Glauber dynamics of a lattice gas on the cubic lattice with a site on every edge

Every site of the cubic lattice with a site on every edge (each corner site has 6 neighbours; each edge site has 2 neighbours) has a particle (●) or none (○). A configuration's weight has a factor 1/3 per bond with both ends occupied, 3/2 per particle on corner sites and 1/3 per particle on edge sites. At rate 1 each site is redrawn given the rest. Bound the generator's least nonzero decay rate Δ, for all large periodic systems whose sides are multiples of 6 cells.

All bounds and ranges are rounded outwards (lower limits down, upper ones up). The percentage width comes from the printed bounds.

Dobrushin's bound. A one-site difference between two coupled copies heals at rate 1. It spreads to a neighbour no faster than its influence, the total variation by which it changes that neighbour's law. So Δ ≥ 1 − Σ influence. Throughout, outside neighbours are treated as independent, even if shared or adjacent, which only adds cases. A site's law, as one neighbour (the partner) changes, with one row for each value of its odds:
other neighbours | odds ●:○ without the partner | P(●) if the partner is ●, ○ | influence
corner site:
●●●●● | 1:162 | 1/487, 1/163 | 324/79381
●●●●○ | 1:54 | 1/163, 1/55 | 108/8965
●●●○○ | 1:18 | 1/55, 1/19 | 36/1045
●●○○○ | 1:6 | 1/19, 1/7 | 12/133
●○○○○ | 1:2 | 1/7, 1/3 | 4/21
○○○○○ | 3:2 | 1/3, 3/5 | 4/15
edge site:
● | 1:9 | 1/28, 1/10 | 9/140
○ | 1:3 | 1/10, 1/4 | 3/20
Here weighting corner and edge sites 9:7 multiplies each term by the neighbour's weight over the site's, and 1 − max((14/3)·0.15, (18/7)·4/15) gives Δ ≥ 3/10.

Pairs. Minus the generator is a sum H of projectors hₓ = 1 − (conditional average over site x), which commute unless adjacent, so H² ≥ H + Σ{h,h′} over bonds. Also {h,h′} ≥ −c(th + h′/t) for any t > 0, with c the two sites' maximal correlation given the rest. The largest distinct values:
their odds without each other | joint weights | c²
1:6, 1:9 | [[1,27], [18,162]] | 324²/(28·180·19·189) = 27/4655
1:6, 1:3 | [[1,9], [18,54]] | 108²/(10·72·19·63) = 9/665
1:2, 1:9 | [[1,27], [6,54]] | 108²/(28·60·7·81) = 3/245
1:2, 1:3 | [[1,9], [6,18]] | 36²/(10·24·7·27) = 1/35
3:2, 1:9 | [[1,27], [2,18]] | 36²/(28·20·3·45) = 3/175
3:2, 1:3 | [[1,9], [2,6]] | 12²/(10·8·3·15) = 1/25
So c ≤ 1/5. Then weighting corner and edge sites 7:4 multiplies each term by the neighbour's weight over the site's, and 1 − max((24/7)·1/5, (7/2)·1/5) gives Δ ≥ 3/10.

The coefficient of h may depend on the other sites, which h leaves alone. An exact check shows {h,h′} + ah + a′h′ ≥ 0 with these a, listed by the site's odds without its partner, for partner ●, ○:
corner site: 1:162 → 0.1, 0; 1:54 → 0.12, 0.01; 1:18 → 0.15, 0.02; 1:6 → 0.19, 0.04; 1:2 → 0.22, 0.08; 3:2 → 0.22, 0.1
edge site: 1:9 → 0.29, 0.14; 1:3 → 0.45, 0.29
Over its bonds, a site's a add up, for example, to 3·0.02 + 3·0.19 = 0.63 amid ●●●○○○ (corner); 4·0.04 + 2·0.22 = 0.6 amid ●●○○○○ (corner); 5·0.08 + 0.22 = 0.62 amid ●○○○○○ (corner); 6·0.1 = 0.6 amid ○○○○○○ (corner); 2·0.29 = 0.58 amid ●● (edge); 0.14 + 0.45 = 0.59 amid ●○ (edge); 2·0.29 = 0.58 amid ○○ (edge). The largest possible sum is 0.63, so Δ ≥ 0.37.

Clusters. A semidefinite program shares the products in H² among the bonds and the connected sets of k sites, so that each set's Σb{h,h′} + Σah is ≥ 0 for every boundary. Then Δ ≥ 1 − Σa, summed over the sets that contain a site.
k | shapes | boundary cases | Δ ≥ (each a constant) | Δ ≥ (each a depends on the neighbours) | unknowns in the latter | seconds
2 | 1 | 12 | 0.307 | 0.422 | 16 | 0.03
3 | 2 | 48 | 0.427 | 0.448 | 54 | 0.1
4 | 2 | 88 | 0.430 | 0.452 | 84 | 0.7
5 | 4 | 259 | 0.435 | 0.454 | 158 | 9.6
Without the positive products of non-neighbours, k = 5 gives 0.432.

Upper bound. Δ ≤ ⟨H²⟩/⟨H⟩ for any test function. Take Σεₓuₓ, with u = 1, 0 on ●, ○ and ε alternating in sign, of size 4:3 on corner and edge sites. With dₓ = hₓuₓ, the ratio is 1 + 2Σ_bonds Re(ε*ε′)⟨dd′⟩/Σ_sites |ε|²⟨d²⟩. Each average lies between its extremes over all boundary conditions of a surrounding patch:
patch | ⟨d²⟩ corner | ⟨d²⟩ edge | ⟨dd′⟩ | Δ ≤
8 sites (0.01 s) | 0.183 to 0.225 | 0.096 to 0.155 | 0.0189 to 0.0332 | 0.651
10 sites (0.01 s) | 0.183 to 0.22 | 0.099 to 0.153 | 0.0194 to 0.0327 | 0.635
14 sites (0.02 s) | 0.183 to 0.211 | 0.104 to 0.126 | 0.0202 to 0.0265 | 0.571
20 sites (0.4 s) | 0.186 to 0.21 | 0.11 to 0.126 | 0.0206 to 0.0251 | 0.562
Per cell, the last is 1 + (−144·0.0206)/(16·0.21 + 27·0.126). So 0.454 ≤ Δ ≤ 0.562, a width of 19% of the upper bound.